A moment hierarchy for spins 3/2 on a 21-site fragment of the square lattice

All 21 sites have spin s = 3/2. H = Σ J Sᵢ·Sⱼ over 32 bonds:
J = 1 on the path 4–5–…–8, the path 9–10–…–13, the path 14–15–…–18, 1–2, 1–5, 2–3, 2–6, 3–7, 4–9, 5–10, 6–11, 7–12, 8–13, 9–14, 10–15, 11–16, 12–17, 13–18, 15–19, 16–20, 17–21, 19–20, 20–21
It has 4.4×10¹² states and 8 site symmetries. Enclose its ground-state energy E₀.

Bounds are rounded outwards (lower ones down, upper ones up). Gaps and percentages come from the printed bounds.

Luttinger–Tisza. As a matrix, J + diag(μ) ⪰ 0 for μ = 2 on {1,3,4,8,14,18,19,21}, 3 on {2,9,13,20} and 4 on {5,6,7,10,11,12,15,16,17}. Then H + ½Σ μSᵢ² is a sum of squares, and E₀ ≥ −½Σ μ s(s+1) = −½(8×2×3.75 + 4×3×3.75 + 9×4×3.75) ≥ −120.000. With s² instead, unentangled states have ⟨H⟩ ≥ −72.000.

Or split H into solvable pieces and their symmetry images, and add up the minima. S(A) sums the spins on the sites A:
  S₅·S(1,4,6,10) ≥ −(3/2)×(6 + 1) = −10.5; likewise S₇·S(3,6,8,12), S₁₅·S(10,14,16,19) and S₁₇·S(12,16,18,21)
  S₁₁·S(6,10,12,16) ≥ −(3/2)×(6 + 1) = −10.5
  S₂·S(1,3,6) ≥ −(3/2)×(9/2 + 1) = −8.25; likewise S₉·S(4,10,14), S₁₃·S(8,12,18) and S₂₀·S(16,19,21)
So E₀ ≥ −4×10.5 − 10.5 − 4×8.25 = −85.5. Luttinger–Tisza's optimum would make S₅·S(1,4,6,10) ≈ −15.0, below its minimum.

Matrix-product states of spin 9/2 keeping 10, 30, 100 and 300 multiplets (33 s) certify E₀ ≤ −81.507, −82.360, −82.520 and −82.533. From below, minimize ⟨H⟩ over moments that obey ⟨O†O⟩ ≥ 0 for O in a growing span of operators, and two commutator conditions that any ground state meets. Quadratics are Sᵢ·Sⱼ, Sᵢ×Sⱼ and the symmetric traceless tensors SᵢᵃSⱼᵇ (also with i = j). Gaps are relative to the best trial energy, −82.533:
  the identity and the 21 spins, which is Luttinger–Tisza with the best μ (35 moments, <0.1 s): E₀ ≥ −120.000, gap 45%
  + quadratics on the 32 bonds (338 moments, 0.2 s): E₀ ≥ −84.455, gap 2.3%
  + quadratics on 82 pairs within distance 2 (1253 moments, 2 s): E₀ ≥ −83.115, gap 0.71%
  + ⟨[H, Sᵢ·Sⱼ×Sₖ]⟩ = 0 on connected sites (1253 moments, 2 s): E₀ ≥ −83.106, gap 0.69%
  + ⟨[O†, [H, O]]⟩ ≥ 0 on bonds (1253 moments, 2 s): no gain at this precision
So −3.9575 ≤ E₀/21 ≤ −3.9301. Entanglement gains at least −72 + 82.533 = 10.533, and the enclosure's width, 0.573, is 5.4% of that.

The quadratics gain 36.885 in reaching −83.115. That bound falls to −86.418 (9% of the gain lost) without Sᵢ·Sⱼ, falls to −104.370 (58% of the gain lost) without Sᵢ×Sⱼ and barely changes without the tensors.

Uncertified mean ⟨Sᵢ·Sⱼ⟩ in the last relaxation (trial state in brackets), for 64 of the 210 pairs:
  distance 1: −2.77 (−2.75) on 8 pairs like 1–2, −2.64 (−2.62) on 8 pairs like 1–5, −2.52 (−2.52) on 4 pairs like 2–6, −2.46 (−2.44) on 8 pairs like 5–6, −2.52 (−2.48) on 4 pairs like 6–11
  distance 2: 2.14 (2.13) on 4 pairs like 1–3, 2.07 (2.06) on 4 pairs like 1–4
  distance 3: −1.98 (−1.99) on 8 pairs like 1–7
  distance 4: 1.93 (1.91) on 8 pairs like 1–8
  distance 5: −1.81 (−1.79) on 8 pairs like 1–13
The pieces' gap of 3.6% arises as the trial state's unrounded correlations give S₅·S(1,4,6,10) ≈ −10.13 against −10.5, S₁₁·S(6,10,12,16) ≈ −9.93 against −10.5 and S₂·S(1,3,6) ≈ −8.02 against −8.25.

With ⟨H⟩ at most the trial energy, quadratics and commutators certify that in any ground state ⟨Sᵢ·Sⱼ⟩, averaged over the 8 pairs like 5–6, is in [−2.55, −2.31], below the unentangled limit −2.25. Likewise 18.8 ≤ S(S+1) ≤ 33, so the total spin is 9/2. As no loop is frustrated, Lieb–Mattis agrees.